Superlattice of three kinds of layer, with ε₁, ε₂, ε₃, ε₄, ε₅, ε₆ and ε₇

An infinite stack has layers of kinds A, B and C. A bracket is 1 if the layers that end at i match it, forwards or backwards, and 0 otherwise, where a dot matches any layer. The energy is the sum over i of w = ε₁[B] + ε₂[C] + ε₃[AB] + ε₄[AC] + ε₅[BC] + ε₆[A.C] + ε₇[ABC]. Bound the least energy per layer, E₀, over all sequences, for (ε₁, ε₂, ε₃, ε₄, ε₅, ε₆, ε₇) = (−4, 1, 1, 5, 1, −4, −5), (4, 5, 1, −1, 3, −3, −1) and (6, 1, 6, −3, −7, −7, 1).

A sequence is a walk v → v′ on 9 states, the last two symbols, and w(x) is the cost of appending x. For any function u, u(v′) − u(v) telescopes, so E₀ ≥ min [w + u(v′) − u(v)] over all steps. Any cycle's mean cost is an upper bound, and the best u reaches the minimum mean cycle.

For (−4, 1, 1, 5, 1, −4, −5), no step is cheaper than appending A to CB, so E₀ ≥ 1 − 4 − 5 = −8. Howard's policy iteration chooses one step p from each state, at first the cheapest. It keeps the best cycle, reroutes the states that miss it, and solves u(v) = w − (cycle mean) + u(v′) along p. The next round takes the steps of least w + u(v′). The table gives each round's p, after rerouting, and its u.

v | w(A) | w(B) | w(C) | p₁ | u₁ | p₂ | u₂
AA | 0 | −3 | 2 | B | 9/4 | B | 9/4
AB | 1 | −4 | −7 | C | 0 | C | 0
AC | 5 | −3 | −3 | B | 7/4 | B | 7/4
BA | 0 | −3 | 6 | B | 9/4 | B | 9/4
BB | 1 | −4 | 2 | A | 17/2 | A | 17/2
BC | 5 | −3 | 1 | B | 7/4 | B | 7/4
CA | −4 | −3 | 6 | A | 7/2 | B | 9/4
CB | −8 | −4 | 2 | A | −1/2 | A | −1/2
CC | 1 | −3 | 1 | B | 7/4 | B | 7/4

Gaps are relative to the full range of the energy per layer, from the minimum to the maximum mean cycle, 43/4.
Round 1: repeating (CBAB) gives E₀ ≤ −21/4. The worst step, CA → AB, gives E₀ ≥ −3 − 7/2 = −13/2, a gap of 12%.
Round 2: repeating (CBAB) gives E₀ ≤ −21/4. Take u = u₂. Then no excess Δ = w + u(v′) − u(v) + 21/4 is negative:

v | u | Δ(A) | Δ(B) | Δ(C)
AA | 9/4 | 21/4 | 0 | 27/4
AB | 0 | 17/2 | 39/4 | 0
AC | 7/4 | 43/4 | 0 | 9/4
BA | 9/4 | 21/4 | 0 | 43/4
BB | 17/2 | 0 | 5/4 | 1/2
BC | 7/4 | 43/4 | 0 | 25/4
CA | 9/4 | 5/4 | 0 | 43/4
CB | −1/2 | 0 | 41/4 | 19/2
CC | 7/4 | 27/4 | 0 | 25/4

Δ vanishes along CB → BA → AB → BC → CB, which repeats (ABCB), so E₀ = (2ε₁ + ε₂ + 2ε₃ + 2ε₅ + 2ε₆ + 2ε₇)/4 = −21/4. No other cycle ties. A cheapest fault, …(ABCB) AABCB (ABCB)…, pays 21/4 on BA → AA. Now vary ε₄ alone. As E₀ is concave, certificates at the crossings and limits (not shown) prove the whole table.

a ground state | E₀ | range
(AC) | (1 + 2ε₄)/2 | ε₄ ≤ −17/2
(AAC) | (2ε₄ − 7)/3 | −17/2 ≤ ε₄ ≤ −7
(AACC) | (ε₄ − 7)/2 | −7 ≤ ε₄ ≤ −7/2
(ABCB) | −21/4 | ε₄ ≥ −7/2

For (4, 5, 1, −1, 3, −3, −1), no step is cheaper than appending A to CC, so E₀ ≥ −1 − 3 = −4.

v | w(A) | w(B) | w(C) | p₁ | u₁ | p₂ | u₂
AA | 0 | 5 | 1 | A | 0 | C | 0
AB | 1 | 4 | 4 | A | 1 | C | 3
AC | −1 | 7 | 2 | A | −4 | C | −2
BA | 0 | 5 | 4 | A | 0 | A | 1
BB | 1 | 4 | 8 | A | 1 | A | 3
BC | −1 | 7 | 5 | A | −4 | A | −2
CA | −3 | 5 | 4 | A | −3 | A | −2
CB | −3 | 4 | 8 | A | −3 | A | −1
CC | −4 | 7 | 5 | A | −7 | A | −5

Gaps are relative to the full range, 17/2.
Round 1: repeating (A) gives E₀ ≤ 0. The worst step, AA → AC, gives E₀ ≥ 1 − 4 = −3, a gap of 35%.
Round 2: repeating (CCAA) gives E₀ ≤ −1. Take u = u₂. Then no excess Δ = w + u(v′) − u(v) + 1 is negative:

v | u | Δ(A) | Δ(B) | Δ(C)
AA | 0 | 1 | 9 | 0
AB | 3 | 0 | 5 | 0
AC | −2 | 0 | 9 | 0
BA | 1 | 0 | 8 | 2
BB | 3 | 0 | 5 | 4
BC | −2 | 0 | 9 | 3
CA | −2 | 0 | 11 | 5
CB | −1 | 0 | 9 | 8
CC | −5 | 0 | 12 | 6

Δ vanishes along AC → CA → AA → AC, which repeats (AAC), so E₀ = (ε₂ + 2ε₄ + 2ε₆)/3 = −1. Other cycles, such as (AACC), have no excess either. In all, 5 steps on 4 states lie on such cycles. The largest eigenvalue of their adjacency matrix is the root 1.2207 of x⁴ − x − 1, whose logarithm, 0.199, is the residual entropy per layer. Now vary ε₂ alone.

a ground state | E₀ | range
(C) | ε₂ | ε₂ ≤ −8
(ACC) | (2ε₂ − 8)/3 | −8 ≤ ε₂ ≤ −5
(AACC) | (ε₂ − 7)/2 | −5 ≤ ε₂ ≤ 5
(AAC) | (ε₂ − 8)/3 | 5 ≤ ε₂ ≤ 8
(A) | 0 | ε₂ ≥ 8

For (6, 1, 6, −3, −7, −7, 1), no step is cheaper than appending C to AB, so E₀ ≥ 1 − 7 − 7 + 1 = −12.

v | w(A) | w(B) | w(C) | p₁ | u₁
AA | 0 | 12 | −9 | C | 0
AB | 6 | 6 | −12 | C | 2
AC | −3 | −1 | −6 | C | 1
BA | 0 | 12 | −2 | C | 7
BB | 6 | 6 | −6 | C | 8
BC | −3 | −1 | 1 | A | 6
CA | −7 | 12 | −2 | A | 1
CB | 0 | 6 | −6 | C | 8
CC | −10 | −1 | 1 | A | −1

Round 1: repeating (CCAA) gives E₀ ≤ −8. Take u = u₁. Then no excess Δ = w + u(v′) − u(v) + 8 is negative:

v | u | Δ(A) | Δ(B) | Δ(C)
AA | 0 | 8 | 22 | 0
AB | 2 | 19 | 20 | 0
AC | 1 | 5 | 14 | 0
BA | 7 | 1 | 15 | 0
BB | 8 | 13 | 14 | 0
BC | 6 | 0 | 9 | 2
CA | 1 | 0 | 21 | 6
CB | 8 | 7 | 14 | 0
CC | −1 | 0 | 16 | 9

Δ vanishes along CC → CA → AA → AC → CC, which repeats (AACC), so E₀ = (ε₂ + ε₄ + 2ε₆)/2 = −8. No other cycle ties. A cheapest fault, …(AACC) AACAACC (AACC)…, pays 5 on AC → CA. Now vary ε₂ alone.

a ground state | E₀ | range
(C) | ε₂ | ε₂ ≤ −20
(ACC) | (2ε₂ − 20)/3 | −20 ≤ ε₂ ≤ −11
(AACC) | (ε₂ − 17)/2 | −11 ≤ ε₂ ≤ 11
(AAC) | (ε₂ − 20)/3 | 11 ≤ ε₂ ≤ 20
(A) | 0 | ε₂ ≥ 20